Building the Kantorovich potential of six electrons on 8 sites of a face-centred cubic lattice

A finite lattice model has six electrons, at most two per site. With coordinates in units of 1/√2, the sites are A (2,1,0), B (2,3,0), C (0,2,1), D (2,2,1), E (1,0,2), F (1,2,2), G (0,0,3), H (1,1,3). The Coulomb pair energy 120/r is rounded to w = 120, 85, 69, 60, 54, 49, 45, 36 at squared distances r² = 1, 2, 3, 4, 5, 6, 7, 11. A pair on one site has w = 180. The mean occupations are ρ = A 0.8, B 0.6, C 0.2, D 0.2, E 0.8, F 1, G 1.2, H 1.2. A plan is a mixture of configurations (lists of occupied sites) with these means, and V is the least mean repulsion of any plan. No quantum state with these occupations has less.

The pair energies are
    A   B   C   D   E   F   G   H
A 180  85  69 120  69  69  45  54
B     180  69 120  45  69  36  45
C         180  85  69 120  60  69
D             180  69 120  49  69
E                 180  85 120 120
F                     180  69 120
G                         180 120
H                             180

Given any potential u on the sites, call a configuration's repulsion minus its sum of u its net energy. If c is the lowest of the 784 net energies, averaging gives V ≥ c + Σ u_i ρ_i. Start from u = 0. The lowest configuration is ABBCGH, so V ≥ c = 85 + 85 + 69 + 45 + 54 + 180 + 69 + 36 + 45 + 69 + 36 + 45 + 60 + 69 + 120 = 1067.

If every lowest configuration has at most k electrons in a set S, but ρ(S) > k, raising u on S by δ gains δ(ρ(S) − k), until a fuller configuration ties. Each step scans many sets for an S with a large gain. It lists the configurations that are lowest, then one that ties with them soonest and its present net energy.
1. S = BDEFGH has ρ = 5 but gets 4 from ABBCGH. ABBEFG has 5 there, at 1107, so δ = 40. Now u = (0, 40, 0, 40, 40, 40, 40, 40), c = 907, V ≥ 1107.
2. S = DEFGH has ρ = 4.4 but gets at most 3 from ABBCGH, ABBEFG. ABEFGG has 4 there, at 1142 − 40 − 40 − 40 − 40 − 40 = 942, so δ = 35. Now u = (0, 40, 0, 75, 75, 75, 75, 75), c = 802, V ≥ 1156.
3. S = ACDEFGH has ρ = 5.4 but gets at most 5 from ABBEFG, ABEFGG. ACDEGH has 6 there, at 1187 − 75 − 75 − 75 − 75 = 887, so δ = 85. Now u = (85, 40, 85, 160, 160, 160, 160, 160), c = 377, V ≥ 1190.
4. S = CEFGH has ρ = 4.4 but gets 4 from ABEFGG, ACDEGH. ACEFGG has 5 there, at 1249 − 85 − 85 − 160 − 160 − 160 − 160 = 439, so δ = 62. Now u = (85, 40, 147, 160, 222, 222, 222, 222), c = 129, V ≥ 1214.8.
5. S = FH has ρ = 2.2 but gets 1 from ABEFGG, ACDEGH, ACEFGG, CDEFGG. ABEFGH has 2 there, at 1151 − 85 − 40 − 222 − 222 − 222 − 222 = 138, so δ = 9. Now u = (85, 40, 147, 160, 222, 231, 222, 231), c = 120, V ≥ 1225.6.
6. S = FH has ρ = 2.2 but gets at most 2 from ABEFGG, ABEFGH, ACDEGH, ACEFGG, ACEFGH, CDEFGG. AEFFGH has 3 there, at 1394 − 85 − 222 − 231 − 231 − 222 − 231 = 172, so δ = 52. Now u = (85, 40, 147, 160, 222, 283, 222, 283), c = 16, V ≥ 1236.
7. S = EGH has ρ = 3.2 but gets 3 from ABEFGH, ACEFGH, AEFFGH. CDEGHH has 4 there, at 1388 − 147 − 160 − 222 − 222 − 283 − 283 = 71, so δ = 55. Now u = (85, 40, 147, 160, 277, 283, 277, 338), c = −149, V ≥ 1247.
8. S = G has ρ = 1.2 but gets 1 from ABEFGH, ACEFGH, AEFFGH, CDEGHH. AFFGGH has 2 there, at 1398 − 85 − 283 − 283 − 277 − 277 − 338 = −145, so δ = 4. Now u = (85, 40, 147, 160, 277, 283, 281, 338), c = −153, V ≥ 1247.8.

The lowest configurations can now be mixed into ρ, and such a plan attains the bound:
probability | configuration | repulsion | sum of u
0.6 | ABEFGH | 1151 | 1304
0.2 | AFFGGH | 1398 | 1551
0.2 | CDEGHH | 1388 | 1541
Hence V = 0.6·1151 + 0.2·1398 + 0.2·1388 = 1247.8, which is 496.4 below the mean field, ½Σ_ij w_ij ρ_i ρ_j = 1744.2. Relative to that 496.4, the gap was 36% initially, 18% after step 2, 6.6% after step 4, 2.4% after step 6 and 0.16% after step 7.

Since c doesn't depend on ρ, the same u is a tangent bound for every other density:
charge moved | tangent bound | exact | an optimal plan
0.2 from A to D | 1247.8 + 0.2·75 = 1262.8 | 1268 | 0.4 ABEFGH + 0.2 ADFGGH + 0.2 BEFFGH + 0.2 CDEGHH
0.4 from B to H | 1247.8 + 0.4·298 = 1367 | 1373.4 | 0.4 AEFGHH + 0.2 ABEFGH + 0.2 AFFGGH + 0.2 CDEGHH
0.4 from G to F | 1247.8 + 0.4·2 = 1248.6 | 1277.6 | 0.2 ABEFGH + 0.2 ABEFHH + 0.2 ABFFGH + 0.2 AEFFGH + 0.2 CDEFGH
0.6 from G to D | 1247.8 − 0.6·121 = 1175.2 | 1262.6 | 0.2 ABDFGH + 0.2 ABEFFH + 0.2 ACDEHH + 0.2 ADEFGH + 0.2 BDEFGH